Lower bounds from smaller clusters, for charges (+3, −4, −2, +3) of masses (5, 5, 1.5, 1) in a plane

Four point charges move in a continuous plane, with H = Σ pᵢ²/2mᵢ + Σᵢ<ⱼ qᵢqⱼ/rᵢⱼ and ħ = 1. Particles 1 to 4 have charges +3, −4, −2, +3 and masses 5, 5, 1.5, 1. E is the bottom of the spectrum, at zero total momentum. Labels such as 12 name groups of particles. Bound E by splitting H.

Bounds are rounded outwards (lower ones down, upper ones up). Gaps, and percentages of them, come from the printed numbers.

If H is split into pieces, E is at least the sum of their ground energies. An attraction −g/r with kinetic energy νk²/2, where the momentum k is conjugate to the separation, has the ground energy −2g²/ν. An isolated pair has ν = 1/mᵢ + 1/mⱼ:
attracting pairs | g | ν | energy alone
12 | 12 | 0.4 | −720
13 | 6 | 13/15 | −83.08
24 | 12 | 1.2 | −240
34 | 6 | 5/3 | −43.2

Drop the repulsions (14, 23) and divide each particle's kinetic energy equally among its attractions. Rounded down, the pairs get ν₁₂ = 0.2; ν₁₃ = 13/30; ν₂₄ = 0.6; ν₃₄ = 5/6, so E ≥ −2[144/0.2 + 36/(13/30) + 144/0.6 + 36/(5/6)] ≥ −2172.6. Better, particle 1 gives all to 12; 2 gives all to 12; 3 gives 0.63 to 13 and 0.37 to 34; 4 gives 0.83 to 24 and 0.17 to 34. Then ν₁₂ = 0.4; ν₁₃ = 0.42; ν₂₄ = 0.83; ν₃₄ = 5/12, and E ≥ −2[144/0.4 + 36/0.42 + 144/0.83 + 36/(5/12)] ≥ −1411.3.

At zero total momentum p₁ can be eliminated, and any combination Σcₙpₙ with cⱼ − cᵢ = 1 (and c₁ = 0) is conjugate to the separation of i and j. A semidefinite program picks
k₁₂ = p₂ + 0.46p₃ + 0.62p₄, ν₁₂ = 0.392
k₁₃ = 0.06p₂ + p₃ + 0.19p₄, ν₁₃ = 0.551
k₂₄ = −0.06p₂ + 0.16p₃ + 0.94p₄, ν₂₄ = 1.001
k₃₄ = 0.01p₂ − 0.55p₃ + 0.45p₄, ν₃₄ = 0.67
To three decimals, Σνk² is 0.398p₂² + 0.862p₃² + 1.191p₄² + 0.4p₂·p₃ + 0.392p₂·p₄ + 0.402p₃·p₄, and twice the kinetic energy is 0.4p₂² + 0.867p₃² + 1.2p₄² + 0.4p₂·p₃ + 0.4p₂·p₄ + 0.4p₃·p₄. Unrounded, the latter minus the former is positive semidefinite. So E ≥ −2[144/0.392 + 36/0.551 + 144/1.001 + 36/0.67] ≥ −1260.6.

A triple can also keep part of a repulsion. Each takes a positive part of the kinetic form, which fixes its three ν (rounded here, with their shares of the isolated values; the rest of each is spent in triples that lack that pair). Its energy is at least inf (hφ)/φ for its Hamiltonian h and any φ > 0 (Barta). Here log φ is a polynomial of 255 terms in compactified distances, and Bernstein expansions verify the infimum. With optimized shares:
123: potential −4.68/r₁₂ − 6/r₁₃ + 6/r₂₃, with ν₁₂ = 0.1566 (39%), ν₁₃ = 0.3789 (44%), ν₂₃ = 0.2390 (28%). Its pair 12 alone would have −279.7, and the triple is above −282.07.
124: potential −7.32/r₁₂ − 10.32/r₂₄ + 9/r₁₄, with ν₁₂ = 0.2434 (61%), ν₂₄ = 0.7474 (62%), ν₁₄ = 0.6209 (52%). Its pair 12 alone would have −440.3, and the triple is above −455.09.
234: potential −1.68/r₂₄ − 6/r₃₄ + 2/r₂₃, with ν₂₄ = 0.4202 (35%), ν₃₄ = 1.4091 (85%), ν₂₃ = 0.3353 (39%). Its pair 34 alone would have −51.10, and the triple is above −52.86.
No attraction goes to 134. So E ≥ −282.07 − 455.09 − 52.86 ≥ −790.1.

From above, 200 correlated Gaussians give E ≤ −774.4, in ball arithmetic. Relative to that energy:
pieces | E ≥ | gap | seconds
pairs, equal shares | −2172.6 | 181% | –
pairs, tuned shares | −1411.3 | 82% | –
pairs, mixed momenta | −1260.6 | 63% | 0.03
triples | −790.1 | 2.0% | 88
Thus −790.1 ≤ E ≤ −774.4, from the row for triples. Triples close 97% of the gap that pairs leave.

The rest is uncertified. The triples' own trial energies add up to −785.0, so up to about 32% of their gap comes from bounding them, and the rest from the splitting. With the repulsions dropped, the best triples would give about −1230. In the Gaussian state the repulsion is 114 (14) and 69.1 (23), or 38% of the pairs' gap of 486.2. Each triple's mean in that state exceeds its bound. The last column is the loss, relative to |E|, of the best splitting without that triple and its copies.
triple | mean | excess, over all copies | loss without it
123 | −276.33 | 5.74 | 9.9%
124 | −448.98 | 6.11 | 27%
234 | −49.11 | 3.75 | 2.5%

The relaxations' optimal ⟨1/r⟩, beside the Gaussian state's:
pairs | coupling | pairs' optimum | triples' optimum | Gaussians
12 | −12 | 122 | 120 | 119
13 | −6 | 43.6 | 13 | 8.96
14 | +9 | dropped | 14 | 12.7
23 | +8 | dropped | 10 | 8.64
24 | −12 | 48.0 | 17 | 14.1
34 | −6 | 35.8 | 16 | 13.9